Freezing one spin at a time: a lower bound for a 10-site piece of the triangular lattice in the Hubbard model

The sites, with one orbital each, lie on a triangular grid:

   1   2   3   4   5
 6       7       8
   9  10

The 12 nearest-neighbour bonds are 1–2–3–4–5, 9–10, 1–6, 2–7, 3–7, 4–8, 5–8, 6–9 and 7–10. The Hamiltonian is H = −t Σ hᵢⱼ + U Σ nᵢ↑nᵢ↓, where hᵢⱼ = Σσ (c†ᵢσ cⱼσ + h.c.) hops along a bond. Here t = 1 and U = 4, so energies are in units of t.

We bound E₀, the lowest energy of this finite lattice model with 10 electrons, from below using only 10×10 matrices.

Bounds are rounded outwards (lower ones down, upper ones up), unless marked “about”. Gaps and percentages come from the printed numbers.

The one-electron levels are −2.593, −2, −1.386, −1, 0.152, 1 (three times), 1.826 and 2, so 10 free electrons close a shell below a gap of 0.848. Minimizing the one-body part and the interaction separately gives about −13.65. From above, the best determinant found, which breaks spin symmetry with |n↑ − n↓| up to 0.85, gives −4.846 and a Lanczos vector of spin 0 over 63,504 determinants gives E₀ ≤ −6.301, a correlation energy of 1.455.

Every multiplet has a state with five electrons of each spin. Write H = H↑ + H↓, where H↑ has the up spins' one-body terms and half of the interaction. The down electrons don't move in H↑ (a Falicov–Kimball model), so its minimum is found by freezing them on five sites, raising those by 2, and filling the lowest five levels. H↓ has the same minimum. There are 252 patterns, in 100 symmetry classes, and all were bounded in interval arithmetic in <0.01 s. These are the lowest eight and the highest two. A bond is cut if just one of its ends holds a frozen electron.

frozen on | equivalent patterns | bonds cut | moving electrons there | energy ≥
{2, 4, 5, 6, 7} | 4 | 9 | 1.05 | −3.5892
{1, 4, 5, 7, 9} | 4 | 10 | 1.00 | −3.5785
{2, 5, 6, 7, 8} | 2 | 8 | 1.09 | −3.5221
{1, 3, 5, 7, 9} | 4 | 10 | 0.97 | −3.4850
{1, 5, 7, 8, 9} | 2 | 9 | 1.08 | −3.4661
{3, 5, 6, 7, 8} | 2 | 8 | 1.02 | −3.3672
{2, 3, 5, 6, 8} | 2 | 8 | 1.07 | −3.3455
{2, 4, 5, 6, 8} | 2 | 6 | 1.41 | −3.3330
{1, 2, 6, 7, 10} | 2 | 4 | not unique | −2.3619
{1, 2, 6, 9, 10} | 2 | 3 | not unique | −2.2019

With {2, 4, 5, 6, 7} frozen, the filled levels are −1.681, −1.210, −0.788, −0.506 and 0.595, and the next is 1.915. Before rounding, the filled levels add up to the table's first energy, so E₀ ≥ 2×(−3.5892) = −7.1784. That closes 88% of the distance from −13.65 to the upper bound and leaves 60% of the correlation energy.

Nothing yet makes the frozen and the moving electrons share one density, as the two spins do at Sᶻ = 0 in any multiplet. Adding Σ wᵢ(nᵢ↑ − nᵢ↓) to H↑ and subtracting it from H↓ leaves H unchanged, and keeps the halves mirror images. A moving electron now pays wᵢ and a frozen one −wᵢ. The table gives mean densities per spin and site for the pattern above, each rounded on its own, and tuned values of w, with w₁ = 0.

equivalent sites | frozen | moving | trial state | w
1, 10 | 0 | 0.83 | 0.51 | 0
2, 7 | 1 | 0.23 | 0.49 | −0.19
3 | 0 | 0.75 | 0.53 | 0.08
4 | 1 | 0.21 | 0.53 | 0.02
5, 8 | 1/2 | 0.43 | 0.48 | −0.14
6, 9 | 1/2 | 0.53 | 0.50 | 0

lowest patterns now | bonds cut | filled levels' sum ≥ | Σw over the pattern | energy ≥
{1, 3, 5, 7, 9} | 10 | −3.7714 | −0.25 | −3.5214
{1, 3, 4, 7, 9} | 9 | −3.6043 | −0.09 | −3.5143
{1, 4, 5, 7, 9} | 10 | −3.8229 | −0.31 | −3.5129
{1, 3, 4, 5, 10} | 8 | −3.5499 | −0.04 | −3.5099
{1, 3, 4, 6, 10} | 8 | −3.4097 | 0.1 | −3.5097
{1, 3, 4, 5, 9} | 8 | −3.5470 | −0.04 | −3.5070

So E₀ ≥ 2×(−3.5214) = −7.0428, and the gap shrinks by 15%, to 51% of the correlation energy. For other U and electron numbers N the same steps give:

U | N | a lowest pattern at w = 0 | bonds cut | E₀ ≥ | with tuned w | E₀ ≤ (determinant)
−4 | 10 | {1, 3, 5, 6, 10} | 9 | −27.179 | −27.067 | −24.942
0.5 | 10 | {2, 4, 5, 7, 8} | 5 | −12.600 | −12.441 | −12.378
2 | 10 | {2, 4, 5, 7, 8} | 5 | −9.818 | −9.523 | −8.580
8 | 10 | {1, 4, 5, 7, 9} | 10 | −4.441 | −4.403 | −2.482
16 | 10 | {1, 4, 5, 7, 9} | 10 | −2.415 | −2.415 | −1.247
4 | 4 | {6, 9} | 2 | −8.987 | −8.336 | −7.508
4 | 6 | {1, 5, 10} | 6 | −10.381 | −10.101 | −8.709
4 | 8 | {1, 3, 5, 8} | 7 | −10.040 | −9.678 | −7.859
4 | 12 | {2, 3, 4, 5, 7, 8} | 2 | −1.285 | −0.913 | 1.254
4 | 14 | {1, 2, 3, 6, 7, 9, 10} | 1 | 6.934 | 7.360 | 8.592
4 | 16 | {1, 2, 3, 4, 6, 7, 9, 10} | 2 | 16.509 | 17.184 | 17.858